Weighted cluster bounds for the extended Hubbard model of poly(isothianaphthene-1,3-diyl)

An infinite chain of C8H4S units is modelled by one π orbital on each of the sites A, B, C, D, F, G, L, M (carbon); E (sulfur). Each cell's bonds, with the far end's cell offset in brackets, are of seven types:
  α: A–B, C–D, with t = 2.6
  β: F–G, L–M, with t = 2.6
  γ: B–C, with t = 2.2
  δ: B–F, C–M, with t = 2.2
  ζ: G–L, with t = 2.2
  θ: D–A(1), with t = 2.2
  ι: A–E, D–E, with t = 1.7
Coordination numbers are 3 for A, B, C and D, and 2 for E, F, G, L and M.

  H = Σ_bonds [−t T_ij + V q_i q_j] + Σ_sites (U/2) q_i²,

with T_ij = Σ_σ (c†_iσ c_jσ + h.c.) and q_i = n_i − Z_i. Here V = 5 and U = 11; Z = 1 on A, B, C, D, F, G, L and M; Z = 2 on E. Energies are in eV. There are n = 10/9 electrons per site, or 10 per cell, and e is the ground-state energy per site. How well do clusters of 2 to 7 sites bound e from below?

Bounds are rounded outwards (lower ones down, upper ones up), and levels are rounded down unless marked “about”. Unless stated otherwise, gaps and percentages come from the printed numbers.

Single bonds. Sharing each site's terms equally among its bonds writes H − μ Σ q_i, with μ = 9, as a sum of two-site operators h.
  α, 2 per cell (1 = A, 2 = B): h = −2.6 T_12 + 5 q_1 q_2 + (11/6)(q_1² + q_2²) − 3(q_1 + q_2). Its lowest level, with two electrons, is −2/3 − (2/15)√1546 ≥ −5.9093.
  β, 2 per cell (1 = F, 2 = G): h = −2.6 T_12 + 5 q_1 q_2 + 2.75(q_1² + q_2²) − 4.5(q_1 + q_2). Its lowest level, with two electrons, is −4.9561.
  γ, 1 per cell (1 = B, 2 = C): h = −2.2 T_12 + 5 q_1 q_2 + (11/6)(q_1² + q_2²) − 3(q_1 + q_2). Its lowest level, with two electrons, is −2/3 − (2/15)√1114 ≥ −5.1169.
  δ, 2 per cell (1 = B, 2 = F): h = −2.2 T_12 + 5 q_1 q_2 + (11/6) q_1² + 2.75 q_2² − 3 q_1 − 4.5 q_2. Its lowest level, with two electrons, is −4.8842.
  ζ, 1 per cell (1 = G, 2 = L): h = −2.2 T_12 + 5 q_1 q_2 + 2.75(q_1² + q_2²) − 4.5(q_1 + q_2). Its lowest level, with two electrons, is −4.1571.
  θ, 1 per cell (1 = D, 2 = A): the same h as γ.
  ι, 2 per cell (1 = A, 2 = E): h = −1.7 T_12 + 5 q_1 q_2 + (11/6) q_1² + 2.75 q_2² − 3 q_1 − 4.5 q_2. Its lowest level, with three electrons, is −1.2426.
A cell has ⟨Σ q_i⟩ = 0, so e ≥ [2 × (−5.9093) + 2 × (−4.9561) − 5.1169 + 2 × (−4.8842) − 4.1571 − 5.1169 + 2 × (−1.2426)]/9 ≥ −5.3751.

Upper bounds come from trial states. Uncorrelated sites, filled at random so as to minimize just the on-site terms, have energy 0. A Hartree–Fock state (densities that differ by up to 1.34 on equivalent sites) gives e ≤ −1.6481. Matrix-product states of bond dimension 16, 40 and 100 give e ≤ −1.7960, −1.8559 and −1.8847. A gap is the distance from a lower bound to −1.8847, relative to the energy 1.8847 gained over the uncorrelated sites.

Anderson's clusters. Averaging a ground state over the lattice's symmetries keeps its energy and gives equivalent terms equal means. The equivalent sites are A ~ D, B ~ C, F ~ M and G ~ L. So if a cluster operator h has the same total coefficient, for each type of term, as one cell of H − μ Σ q_i, then 9e = ⟨h⟩, which is at least the lowest level λ of h over all sectors of particle number and Sᶻ. Each bound has its own best μ, and a cluster's means refer to a mixture of the lowest states of h with the right density. Several clusters (I, II, …) may share h, and then their λ add. In equal sharing, each of them counts once for every symmetric copy that it has per cell. The table gives the lower bound on e when each total is shared equally, and when the shares are optimized. Sites are named by position, so B1 is site B of cell 1.
row | sites | shape | bonds | largest sector | equal weights | optimized | gap | seconds
(a) | B0 F0 G0; A0 B0 C0; D0 E0 A1; F0 G0 L0 | path; path; path; path | 1β 1δ; 1α 1γ; 1θ 1ι; 1β 1ζ | 9 | −3.6165 | −3.1489 | 67% | 0.3
(b) | F0 G0 L0; A0 B0 F0; D0 E0 A1; B0 C0 F0 | path; path; path; path | 1β 1ζ; 1α 1δ; 1θ 1ι; 1γ 1δ | 9 | −3.7474 | −3.2613 | 73% | 0.3
(c) | A0 B0 C0 F0; C0 D0 E0 A1; B0 F0 G0 L0 | star; star; path | 1α 1γ 1δ; 1α 1θ 1ι; 1β 1δ 1ζ | 36 | −2.7995 | −2.4118 | 28% | 0.6
(d) | A0 B0 C0 F0 G0; A0 C0 D0 E0 A1; B0 F0 G0 L0 M0 | tree; tree; path | 1α 1β 1γ 1δ; 1α 1θ 2ι; 2β 1δ 1ζ | 100 | −2.7499 | −2.2346 | 19% | 1
(e) | B0 C0 D0 E0 M0 A1; B0 C0 F0 G0 L0 M0; A0 B0 C0 D0 E0 F0 | tree; 6-ring; 5-ring, one dangling site | 1α 1γ 1δ 1θ 1ι; 2β 1γ 2δ 1ζ; 2α 1γ 1δ 2ι | 400 | −2.7527 | −2.2092 | 17% | 4
(f) | B0 C0 D0 E0 L0 M0 A1; A0 B0 D0 E0 F0 G0 L0 | tree; path | 1α 1β 1γ 1δ 1θ 1ι; 1α 1β 1δ 1ζ 2ι | 1225 | −2.7577 | −2.2618 | 20% | 6
With equal weights (e) and (f) each lose to some smaller cluster. Optimized, (c) with 4 sites beats every equal-weight row.

Number the sites as listed, from 1. Row (a) has bonds β 23, δ 12 in I, α 12, γ 23 in II, θ 13, ι 12 in III and β 12, ζ 23 in IV. In its certificate, at μ = 1.21, h is the sum over rows of the coefficient times the average of the operators.
operators | equal share | mean at equal shares (uncertified) | optimized coefficient, rounded
T_ij on β bonds, total −5.2:
  I: T_23 | 1/2 | 0.55 | −3.54
  IV: T_12 | 1/2 | 1.31 | −1.66
q_i² on A and D, total 11:
  II: q_1² | 1/3 | 0.55 | 4.72
  III: q_1² | 1/3 | 0.49 | 6.08
  III: q_3² | 1/3 | 0.28 | 0.2
q_i² on B and C, total 11:
  I: q_1² | 1/3 | 0.51 | 2.54
  II: q_2² | 1/3 | 0.56 | 7.48
  II: q_3² | 1/3 | 0.04 | 0.98
q_i² on F and M, total 11:
  I: q_2² | 1/2 | 0.53 | 10.41
  IV: q_1² | 1/2 | 0.24 | 0.59
q_i² on G and L, total 11:
  I: q_3² | 1/3 | 0.06 | 2.06
  IV: q_2² | 1/3 | 0.40 | 6.73
  IV: q_3² | 1/3 | 0.26 | 2.21
q_i q_j on β bonds, total 10:
  I: q_2 q_3 | 1/2 | −0.04 | 6.32
  IV: q_1 q_2 | 1/2 | −0.20 | 3.68
q_i on A and D, total −2.42:
  II: q_1 | 1/3 | 0.00 | −2.53
  III: q_1 | 1/3 | 0.17 | 0.01
  III: q_3 | 1/3 | 0.13 | 0.1
q_i on B and C, total −2.42:
  I: q_1 | 1/3 | −0.10 | −0.79
  II: q_2 | 1/3 | 0.00 | −1.99
  II: q_3 | 1/3 | 0.00 | 0.36
q_i on F and M, total −2.42:
  I: q_2 | 1/2 | 0.10 | −2.25
  IV: q_1 | 1/2 | 0.08 | −0.17
q_i on G and L, total −2.42:
  I: q_3 | 1/3 | −0.002 | −0.55
  IV: q_2 | 1/3 | −0.05 | −1.29
  IV: q_3 | 1/3 | 0.03 | −0.58
The terms that leave no choice add −4.4 T_12 + 10 q_1 q_2 on I; −5.2 T_12 − 2.2 T_23 + 10 q_1 q_2 + 5 q_2 q_3 on II; −2.2 T_13 − 3.4 T_12 + 5.5 q_2² + 5 q_1 q_3 + 10 q_1 q_2 − 1.21 q_2 on III; −2.2 T_23 + 5 q_2 q_3 on IV.
With 0, 1, 2, … electrons the lowest levels are about 34.92, 4.25, −9.129, −9.135, −9.131, 1.27, 27.74 on I; 32.34, 4.97, −9.997, −10.006, −10.014, 0.79, 24.02 on II; 55.59, 22.28, −0.0008, −5.507, −5.507, −1.53, 11.39 on III; 20.25, 2.83, −3.695, −3.692, −3.693, 1.21, 16.17 on IV. The proved minima give e ≥ [−9.1350 − 10.0138 − 5.5075 − 3.6955]/9 = −3.1502. A separate certificate, not shown, has less rounded coefficients, and its own minima over all particle numbers give −3.1489. Equal weights let ⟨T_12⟩ in IV exceed ⟨T_23⟩ in I by 0.76, and the optimum brings both to about 1.00.

Reweighting (a) gains 0.4676, or 27% of its gap at equal weights. By the unrounded bounds of separate runs, reweighting only q_i² gives 84% of that gain, only T_ij gives 8%, only q_i gives 6% and only q_i q_j gives 3%. Reweighting all but q_i² gives 14%, all but T_ij gives 94%, all but q_i gives 94% and all but q_i q_j gives 99%.

The gap 1.2642 of (a) splits among the terms of H by the difference of their uncertified means:
term | coefficient per site | mean in the bound | in the best trial state | part of the gap
T_ij on α bonds | −26/45 | 1.829 | 1.340 | 0.283
T_ij on β bonds | −26/45 | 0.998 | 1.569 | −0.330
T_ij on γ bonds | −11/45 | 0.592 | 0.763 | −0.042
T_ij on δ bonds | −22/45 | 1.620 | 0.697 | 0.451
T_ij on ζ bonds | −11/45 | 1.553 | 0.709 | 0.206
T_ij on θ bonds | −11/45 | 1.592 | 0.655 | 0.229
T_ij on ι bonds | −17/45 | 0.918 | 0.621 | 0.112
q_i² on A and D | 11/9 | 0.495 | 0.404 | −0.111
q_i² on B and C | 11/9 | 0.494 | 0.431 | −0.077
q_i² on E | 11/18 | 0.284 | 0.197 | −0.053
q_i² on F and M | 11/9 | 0.474 | 0.361 | −0.138
q_i² on G and L | 11/9 | 0.393 | 0.361 | −0.039
q_i q_j on α bonds | 10/9 | −0.456 | −0.261 | 0.217
q_i q_j on β bonds | 10/9 | −0.225 | −0.281 | −0.062
q_i q_j on γ bonds | 5/9 | −0.205 | −0.177 | 0.016
q_i q_j on δ bonds | 10/9 | −0.390 | −0.156 | 0.260
q_i q_j on ζ bonds | 5/9 | −0.302 | −0.139 | 0.091
q_i q_j on θ bonds | 5/9 | −0.380 | −0.144 | 0.131
q_i q_j on ι bonds | 10/9 | −0.200 | −0.092 | 0.120

Result: −2.2092 ≤ e ≤ −1.8847 eV, a gap of 17%. The lower bound comes from row (e), by a separate certificate that is not shown. The best mean-field energy found, −1.6481, is too high by 0.2366 to 0.5611.